A wire network of nine cells at flux 2/5 per square

· · 1 2 ·
3 3 4 4 5
6 3 7 8 ·
6 9 · · ·

Equal digits mark the unit squares of one cell, and thin wires follow the cells' outlines. With f = 2/5 flux quanta per square, bound the lowest eigenvalue λ of (−i d/ds − a)², where a is the vector potential along a wire and junctions are Kirchhoff. In a superconductor, λ sets the Little–Parks shift of Tc.

Bounds are rounded outwards (lower ones down, upper ones up). Percentages come from the printed bounds.

From the picture's lower left corner, the junctions are at A(3, 4), B(2, 3), C(3, 3), D(4, 3), E(0, 2), F(2, 2), G(3, 2), H(4, 2), I(1, 1), J(2, 1), K(3, 1), L(1, 0). A ring of length P whose flux is δ from an integer costs at least (2πδ/P)². Share out each wire's kinetic energy among rings:

cells enclosed | wires | P | flux | level | share | share×level ≥
1 | AB AC BC | 4 | 2/5 | π²/25 | 1/2 | 0.1973
2 | AC AD CD | 4 | 2/5 | π²/25 | 1/2 | 0.1973
5 | DH DH′ | 4 | 2/5 | π²/25 | 1/2 | 0.1973
6 | EI EL IL | 6 | 4/5 | π²/225 | 1/2 | 0.0219
8 | GH GK HK | 4 | 2/5 | π²/25 | 1/2 | 0.1973
9 | IJ IL JL | 4 | 2/5 | π²/25 | 1/2 | 0.1973
3, 7 | BE BF EI FG GK IJ JK | 10 | 8/5 | 4π²/625 | 1/2 | 0.0315
7, 8 | FG FJ GH HK JK | 6 | 4/5 | π²/225 | 1/2 | 0.0219
3, 6, 9 | BE BF EL FJ JL | 10 | 12/5 | 4π²/625 | 1/2 | 0.0315

No wire's shares may exceed 1 in all, and each wire collects share×level from every ring through it. The phase θ is for later.

wire | cells beside it | ℓ | θ = 2πf∫x dy | share used | cost per probability
AB | 1 | 2 | −8π/5 | 1/2 | 0.1973
AC | 1, 2 | 1 | −12π/5 | 1 | 0.1973 + 0.1973 = 0.3946
AD | 2 | 2 | −16π/5 | 1/2 | 0.1973
BC | 1, 4 | 1 | 0 | 1/2 | 0.1973
BE | 3 | 3 | 0 | 1 | 0.0315 + 0.0315 = 0.0630
BF | 3, 4 | 1 | −8π/5 | 1 | 0.0315 + 0.0315 = 0.0630
CD | 2, 4 | 1 | 0 | 1/2 | 0.1973
DH | 4, 5 | 1 | −16π/5 | 1/2 | 0.1973
DH′ | 5 | 3 | −4π | 1/2 | 0.1973
EI | 3, 6 | 2 | −4π/5 | 1 | 0.0219 + 0.0315 = 0.0534
EL | 6 | 3 | 0 | 1 | 0.0219 + 0.0315 = 0.0534
FG | 4, 7 | 1 | 0 | 1 | 0.0315 + 0.0219 = 0.0534
FJ | 3, 7 | 1 | −8π/5 | 1 | 0.0219 + 0.0315 = 0.0534
GH | 4, 8 | 1 | 0 | 1 | 0.1973 + 0.0219 = 0.2192
GK | 7, 8 | 1 | −12π/5 | 1 | 0.1973 + 0.0315 = 0.2288
HK | 8 | 2 | −16π/5 | 1 | 0.1973 + 0.0219 = 0.2192
IJ | 3, 9 | 1 | 0 | 1 | 0.1973 + 0.0315 = 0.2288
IL | 6, 9 | 1 | −4π/5 | 1 | 0.0219 + 0.1973 = 0.2192
JK | 7 | 1 | 0 | 1 | 0.0315 + 0.0219 = 0.0534
JL | 9 | 2 | −8π/5 | 1 | 0.1973 + 0.0315 = 0.2288

The cheapest wire bounds the whole, so λ ≥ 0.0534, set by EI, EL, FG, FJ and JK. From above, London's trial state has constant modulus. If its phase winds (0, 0, 1, 1, 0, 1, 1, 0, 0) times around the cells, its loop currents 2πj obey Kirchhoff's equations, with lengths as resistances and winding − flux as the source:

4j₁ − j₂ − j₄ = −2/5
−j₁ + 4j₂ − j₄ = −2/5
8j₃ − j₄ − 2j₆ − j₇ − j₉ = 1 − 6/5
−j₁ − j₂ − j₃ + 6j₄ − j₅ − j₇ − j₈ = 1 − 4/5
−j₄ + 4j₅ = −2/5
−2j₃ + 6j₆ − j₉ = 1 − 4/5
−j₃ − j₄ + 4j₇ − j₈ = 1 − 2/5
−j₄ − j₇ + 4j₈ = −2/5
−j₃ − j₆ + 4j₉ = −2/5

Thus j ≈ (−0.1434, −0.1434, −0.0254, −0.0303, −0.1076, 0.0074, 0.1164, −0.0785, −0.1045), and Σj×(right side) ≈ 0.3013. Times 4π², over the total length 31, this gives λ ≤ 0.3838. The windings (0, 1, 1, 1, 0, 1, 1, 0, 0) give the next-lowest value, 0.3922.

Solving on each wire gives an exact count. The levels below k² number Σ⌊kℓ/π⌋ plus the negative pivots of the Hermitian matrix with diagonal Σ cot kℓ and off-diagonals −Σexp(iθ)/sin kℓ.

Here every kℓ is below π, so only the pivots count.

k | pivots, A to L | count
0.4055 | 4.23, 5.53, 4.80, 4.74, 1.45, 5.41, 5.80, 4.15, 4.22, 4.75, 3.50, 0.0031 | 0
0.4056 | 4.23, 5.53, 4.79, 4.73, 1.45, 5.40, 5.80, 4.15, 4.22, 4.75, 3.50, −0.00055 | 1

The count gives 0.164430 ≤ λ ≤ 0.164512. The rings reach 32% of that upper bound, and London's exceeds it by 133%.

The three methods at this and other fields:

flux f | rings' bound, best shares | λ | London's bound | windings
1/16 | 0.0339 | 0.0507 to 0.0508 | 0.0527 | (0, 0, 0, 0, 0, 0, 0, 0, 0)
1/8 | 0.0577 | 0.114 to 0.115 | 0.132 | (0, 0, 1, 0, 0, 0, 0, 0, 0)
3/16 | 0.0770 | 0.152 to 0.153 | 0.167 | (0, 0, 1, 1, 0, 0, 0, 0, 0)
1/4 | 0.0869 | 0.191 to 0.192 | 0.211 | (0, 0, 1, 1, 0, 1, 0, 0, 0)
3/8 | 0.0562 | 0.165 to 0.166 | 0.356 | (0, 0, 1, 1, 0, 1, 1, 0, 0)
2/5 | 0.0535 | 0.164430 to 0.164512 | 0.384 | (0, 0, 1, 1, 0, 1, 1, 0, 0)
1/2 | 0.103 | 0.157 to 0.158 | 0.430 | (0, 1, 2, 1, 0, 1, 0, 1, 0)